Ising asymmetric ladder, with J₁, J₂, J₃, J₄, J₅, J₆ and h

Each cell of an infinite asymmetric ladder has spins a and b, each ±1. A prime marks a spin of the previous cell, and a double prime one of the cell before that. The energy is the sum over cells of w = J₁ab + J₂aa′ + J₃bb′ + J₄ba′ + J₅aba′b′ + J₆aa″ − h(a + b). Bound the least energy per cell, E₀, over all sequences, for (J₁, J₂, J₃, J₄, J₅, J₆, h) = (−2, 1, 2, 1, 2, 2, 3), (1, 1, −1, 2, 2, 2, 3) and (3, −1, −2, 1, 1, 1, 3).

Write a cell (a, b) as U = ++, X = +−, Y = −+ or D = −−. A sequence is a walk v → v′ on 16 states, the last two cells, and w(x) is the cost of appending x. For any function u, u(v′) − u(v) telescopes, so E₀ ≥ min [w + u(v′) − u(v)] over all steps. Any cycle's mean cost is an upper bound, and the best u reaches the minimum mean cycle.

For (−2, 1, 2, 1, 2, 2, 3), no step is cheaper than appending U to YX, so E₀ ≥ −2 + 1 − 2 + 1 − 2 − 2 − 6 = −12. Let fₖ(v) = min [w + fₖ₋₁(v′)], with f₀ = 0, be the least cost of k steps from v.

v | w(U) | w(X) | w(Y) | w(D) | f₁ | f₂ | f₃ | f₄
UU | 0 | 0 | 0 | 0 | 0 | −8 | −16 | −20
UX | −8 | 8 | 0 | 0 | −8 | −8 | −16 | −24
UY | −8 | 4 | 4 | 0 | −8 | −12 | −20 | −24
UD | −8 | 4 | −4 | 8 | −8 | −16 | −20 | −28
XU | 0 | 0 | 0 | 0 | 0 | −8 | −16 | −20
XX | −8 | 8 | 0 | 0 | −8 | −8 | −16 | −24
XY | −8 | 4 | 4 | 0 | −8 | −12 | −20 | −24
XD | −8 | 4 | −4 | 8 | −8 | −16 | −20 | −28
YU | −4 | −4 | 4 | 4 | −4 | −12 | −12 | −20
YX | −12 | 4 | 4 | 4 | −12 | −12 | −20 | −28
YY | −12 | 0 | 8 | 4 | −12 | −16 | −24 | −24
YD | −12 | 0 | 0 | 12 | −12 | −16 | −24 | −24
DU | −4 | −4 | 4 | 4 | −4 | −12 | −12 | −20
DX | −12 | 4 | 4 | 4 | −12 | −12 | −20 | −28
DY | −12 | 0 | 8 | 4 | −12 | −16 | −24 | −24
DD | −12 | 0 | 0 | 12 | −12 | −16 | −24 | −24

Cutting the walk into free pieces of k steps gives E₀ ≥ min fₖ/k = −12, −8, −8, −7. Karp's algorithm finds the cycle (UXUDY), which gives E₀ ≤ −28/5, leaving gaps of 36%, 14%, 14%, 8.0%. Gaps are relative to the full range of the energy per cell, from the minimum to the maximum mean cycle, 88/5. Take u = min [fₖ + (28/5)k] over k = 0 to 4. Then no excess Δ = w + u(v′) − u(v) + 28/5 is negative:

v | u | Δ(U) | Δ(X) | Δ(Y) | Δ(D)
UU | 0 | 28/5 | 16/5 | 12/5 | 0
UX | −12/5 | 0 | 68/5 | 24/5 | 12/5
UY | −16/5 | 0 | 32/5 | 28/5 | 8/5
UD | −28/5 | 12/5 | 44/5 | 0 | 12
XU | 0 | 28/5 | 16/5 | 12/5 | 0
XX | −12/5 | 0 | 68/5 | 24/5 | 12/5
XY | −16/5 | 0 | 32/5 | 28/5 | 8/5
XD | −28/5 | 12/5 | 44/5 | 0 | 12
YU | −4/5 | 12/5 | 0 | 36/5 | 24/5
YX | −32/5 | 0 | 68/5 | 64/5 | 52/5
YY | −36/5 | 0 | 32/5 | 68/5 | 48/5
YD | −36/5 | 0 | 32/5 | 28/5 | 88/5
DU | −4/5 | 12/5 | 0 | 36/5 | 24/5
DX | −32/5 | 0 | 68/5 | 64/5 | 52/5
DY | −36/5 | 0 | 32/5 | 68/5 | 48/5
DD | −36/5 | 0 | 32/5 | 28/5 | 88/5

Δ vanishes along DY → YU → UX → XU → UD → DY, which repeats (UXUDY), so E₀ = (J₁ + J₂ − 3J₃ − 3J₄ − 3J₅ − 3J₆ − 2h)/5 = −28/5. No other cycle ties. A cheapest fault, …(UXUDY) UUDY (UXUDY)…, pays 12/5 on YU → UU. Now vary h ≥ 0 alone. As E₀ is concave, certificates at the crossings and limits (not shown) prove the whole table.

a ground state | E₀ | range
(UXDY) | −5 | 0 ≤ h ≤ 3/2
(UXUDY) | (−22 − 2h)/5 | 3/2 ≤ h ≤ 4
(UXUY) | −2 − h | 4 ≤ h ≤ 6
(UUY) | −4h/3 | 6 ≤ h ≤ 9
(U) | 6 − 2h | h ≥ 9

For (1, 1, −1, 2, 2, 2, 3), no step is cheaper than appending U to YY, so E₀ ≥ 1 − 1 − 1 − 2 − 2 − 2 − 6 = −13.

v | w(U) | w(X) | w(Y) | w(D) | f₁ | f₂ | f₃ | f₄
UU | 1 | −1 | −5 | 5 | −5 | −14 | −21 | −26
UX | −1 | 1 | 1 | −1 | −1 | −8 | −19 | −24
UY | −9 | 5 | −3 | 7 | −9 | −16 | −21 | −26
UD | −3 | −1 | −5 | 9 | −5 | −18 | −23 | −28
XU | 1 | −1 | −5 | 5 | −5 | −14 | −21 | −26
XX | −1 | 1 | 1 | −1 | −1 | −8 | −19 | −24
XY | −9 | 5 | −3 | 7 | −9 | −16 | −21 | −26
XD | −3 | −1 | −5 | 9 | −5 | −18 | −23 | −28
YU | −3 | −5 | −1 | 9 | −5 | −10 | −17 | −24
YX | −5 | −3 | 5 | 3 | −5 | −10 | −19 | −26
YY | −13 | 1 | 1 | 11 | −13 | −18 | −23 | −30
YD | −7 | −5 | −1 | 13 | −7 | −14 | −19 | −24
DU | −3 | −5 | −1 | 9 | −5 | −10 | −17 | −24
DX | −5 | −3 | 5 | 3 | −5 | −10 | −19 | −26
DY | −13 | 1 | 1 | 11 | −13 | −18 | −23 | −30
DD | −7 | −5 | −1 | 13 | −7 | −14 | −19 | −24

So E₀ ≥ min fₖ/k = −13, −9, −23/3, −15/2. Karp's algorithm finds the cycle (UUYY), which gives E₀ ≤ −6, leaving gaps of 37%, 16%, 8.8%, 7.9%. Gaps are relative to the full range, 19. Take u = min [fₖ + 6k] over k = 0 to 4. Then no excess Δ = w + u(v′) − u(v) + 6 is negative:

v | u | Δ(U) | Δ(X) | Δ(Y) | Δ(D)
UU | −3 | 7 | 7 | 0 | 8
UX | −1 | 3 | 7 | 4 | 0
UY | −4 | 1 | 13 | 0 | 15
UD | −6 | 9 | 9 | 0 | 19
XU | −3 | 7 | 7 | 0 | 8
XX | −1 | 3 | 7 | 4 | 0
XY | −4 | 1 | 13 | 0 | 15
XD | −6 | 9 | 9 | 0 | 19
YU | 0 | 0 | 0 | 1 | 9
YX | −2 | 0 | 4 | 9 | 5
YY | −7 | 0 | 12 | 7 | 22
YD | −2 | 1 | 1 | 0 | 19
DU | 0 | 0 | 0 | 1 | 9
DX | −2 | 0 | 4 | 9 | 5
DY | −7 | 0 | 12 | 7 | 22
DD | −2 | 1 | 1 | 0 | 19

Δ vanishes along YY → YU → UU → UY → YY, which repeats (UUYY), so E₀ = J₃ − J₆ − h = −6. Other cycles, such as (UXDY), have no excess either. In all, 8 steps on 7 states lie on such cycles. The largest eigenvalue of their adjacency matrix is the root 1.1892 of x⁴ − 2, whose logarithm, 0.173, is the residual entropy per cell. Now vary h ≥ 0 alone.

a ground state | E₀ | range
(UXDY) | −6 | 0 ≤ h ≤ 3
(UUYY) | −3 − h | 3 ≤ h ≤ 4
(UUY) | (−5 − 4h)/3 | 4 ≤ h ≤ 13
(U) | 7 − 2h | h ≥ 13

For (3, −1, −2, 1, 1, 1, 3), no step is cheaper than appending Y to UY, so E₀ ≥ −3 − 1 − 2 − 1 + 1 − 1 = −7.

v | w(U) | w(X) | w(Y) | w(D) | f₁ | f₂ | f₃ | f₄
UU | −3 | −3 | −5 | 11 | −5 | −12 | −19 | −24
UX | −1 | −5 | 1 | 5 | −5 | −10 | −15 | −20
UY | −5 | 3 | −7 | 9 | −7 | −14 | −19 | −24
UD | 1 | −3 | −5 | 7 | −5 | −12 | −17 | −22
XU | −3 | −3 | −5 | 11 | −5 | −12 | −19 | −24
XX | −1 | −5 | 1 | 5 | −5 | −10 | −15 | −20
XY | −5 | 3 | −7 | 9 | −7 | −14 | −19 | −24
XD | 1 | −3 | −5 | 7 | −5 | −12 | −17 | −22
YU | −5 | −5 | −3 | 13 | −5 | −10 | −17 | −24
YX | −3 | −7 | 3 | 7 | −7 | −12 | −17 | −22
YY | −7 | 1 | −5 | 11 | −7 | −12 | −17 | −24
YD | −1 | −5 | −3 | 9 | −5 | −12 | −17 | −22
DU | −5 | −5 | −3 | 13 | −5 | −10 | −17 | −24
DX | −3 | −7 | 3 | 7 | −7 | −12 | −17 | −22
DY | −7 | 1 | −5 | 11 | −7 | −12 | −17 | −24
DD | −1 | −5 | −3 | 9 | −5 | −12 | −17 | −22

So E₀ ≥ min fₖ/k = −7, −7, −19/3, −6. Karp's algorithm finds the cycle (UUYY), which gives E₀ ≤ −6, leaving gaps of 6.7%, 6.7%, 2.2%, 0. Gaps are relative to the full range, 15. Take u = min [fₖ + 6k] over k = 0 to 4. Then no excess Δ = w + u(v′) − u(v) + 6 is negative:

v | u | Δ(U) | Δ(X) | Δ(Y) | Δ(D)
UU | −1 | 3 | 4 | 0 | 18
UX | 0 | 4 | 1 | 5 | 11
UY | −2 | 3 | 10 | 0 | 17
UD | 0 | 7 | 2 | 0 | 13
XU | −1 | 3 | 4 | 0 | 18
XX | 0 | 4 | 1 | 5 | 11
XY | −2 | 3 | 10 | 0 | 17
XD | 0 | 7 | 2 | 0 | 13
YU | 0 | 0 | 1 | 1 | 19
YX | −1 | 3 | 0 | 8 | 14
YY | −1 | 0 | 7 | 1 | 18
YD | 0 | 5 | 0 | 2 | 15
DU | 0 | 0 | 1 | 1 | 19
DX | −1 | 3 | 0 | 8 | 14
DY | −1 | 0 | 7 | 1 | 18
DD | 0 | 5 | 0 | 2 | 15

Δ vanishes along YY → YU → UU → UY → YY, which repeats (UUYY), so E₀ = J₃ − J₆ − h = −6. No other cycle ties. A cheapest fault, …(UUYY) Y (UUYY)…, pays 1 on YY → YY. Now vary J₅ alone.

a ground state | E₀ | range
(X) | J₅ − 6 | J₅ ≤ 0
(UUYY) | −6 | 0 ≤ J₅ ≤ 2
(UYY) | (−16 − J₅)/3 | 2 ≤ J₅ ≤ 7/2
(UY) | −3 − J₅ | J₅ ≥ 7/2